Contact wells on a line

(a) A particle on the line has H = −d²/dx² − Σgᵢδ(x − xᵢ) (ħ²/2m = 1), with g = (3/2, 1/2, 3/2) at the points 0, 1, 2. Enclose the lowest energy E₀.
(b) As in (a), with g = (3/2, 3/2, 3/2).

Bounds are rounded outwards (lower ones down, upper ones up). Gaps and percentages come from the rounded numbers as printed.

(a) At fixed values v on the wells, the least ∫(ψ′² + κ²ψ²) is κv·Mv. A stretch of length L adds coth κL to M's diagonal at both ends and −1/sinh κL between them, and a half-line adds 1. So E₀ ≥ −κ² exactly when κM − diag g ≥ 0, and as no off-diagonal entry is positive it is enough that κ(Mv)ᵢ ≥ gᵢvᵢ for one positive v. Rational e^κ makes M rational.

κ = ln(8/3) gives (coth, 1/sinh) = (73/55, 48/55) for L = 1. With v = (6, 5, 6),
  (48/5) ln(8/3) ≥ 9, as (Mv)₁ = 768/55 − 48/11 = 48/5
  (14/5) ln(8/3) ≥ 5/2, as (Mv)₂ = −288/55 + 146/11 − 288/55 = 14/5
  (48/5) ln(8/3) ≥ 9, as (Mv)₃ = −48/11 + 768/55 = 48/5
so E₀ ≥ −ln²(8/3) > −0.963.

κ = ln(5/2) gives (coth, 1/sinh) = (29/21, 20/21) for L = 1. Then v = (1, 1, 1) has Mv = (10/7, 6/7, 10/7), and κv·Mv = (10/7 + 6/7 + 10/7) ln(5/2) < 3/2 + 1/2 + 3/2 = Σgv². So E₀ ≤ −ln²(5/2) < −0.839.

So −0.963 ≤ E₀ ≤ −0.839, a gap of 14% of |E₀|. Numerically (uncertified) E₀ ≈ −0.8928. On the same scale the lower bound misses it by 7.9%, and the upper by 6.0%.

(b) κ = ln 4 gives (coth, 1/sinh) = (17/15, 8/15) for L = 1. With v = (1, 1, 1),
  (8/5) ln 4 ≥ 3/2, as (Mv)₁ = 32/15 − 8/15 = 8/5
  (6/5) ln 4 ≥ 3/2, as (Mv)₂ = −8/15 + 34/15 − 8/15 = 6/5
  (8/5) ln 4 ≥ 3/2, as (Mv)₃ = −8/15 + 32/15 = 8/5
so E₀ ≥ −ln²4 > −1.922.

κ = ln(10/3) gives (coth, 1/sinh) = (109/91, 60/91) for L = 1. With v = (3, 4, 3),
  (360/91) ln(10/3) ≥ 9/2, as (Mv)₁ = 600/91 − 240/91 = 360/91
  (512/91) ln(10/3) ≥ 6, as (Mv)₂ = −180/91 + 872/91 − 180/91 = 512/91
  (360/91) ln(10/3) ≥ 9/2, as (Mv)₃ = −240/91 + 600/91 = 360/91
so E₀ ≥ −ln²(10/3) > −1.450.

κ = ln 3 gives (coth, 1/sinh) = (5/4, 3/4) for L = 1. Then v = (1, 1, 1) has Mv = (3/2, 1, 3/2), and κv·Mv = (3/2 + 1 + 3/2) ln 3 < 3/2 + 3/2 + 3/2 = Σgv². So E₀ ≤ −ln²3 < −1.206.

So −1.450 ≤ E₀ ≤ −1.206, a gap of 19% of |E₀|. Numerically (uncertified) E₀ ≈ −1.2832. On the same scale the lower bounds −1.922 and −1.450 miss it by 50% and 13%, and the upper by 6.0%.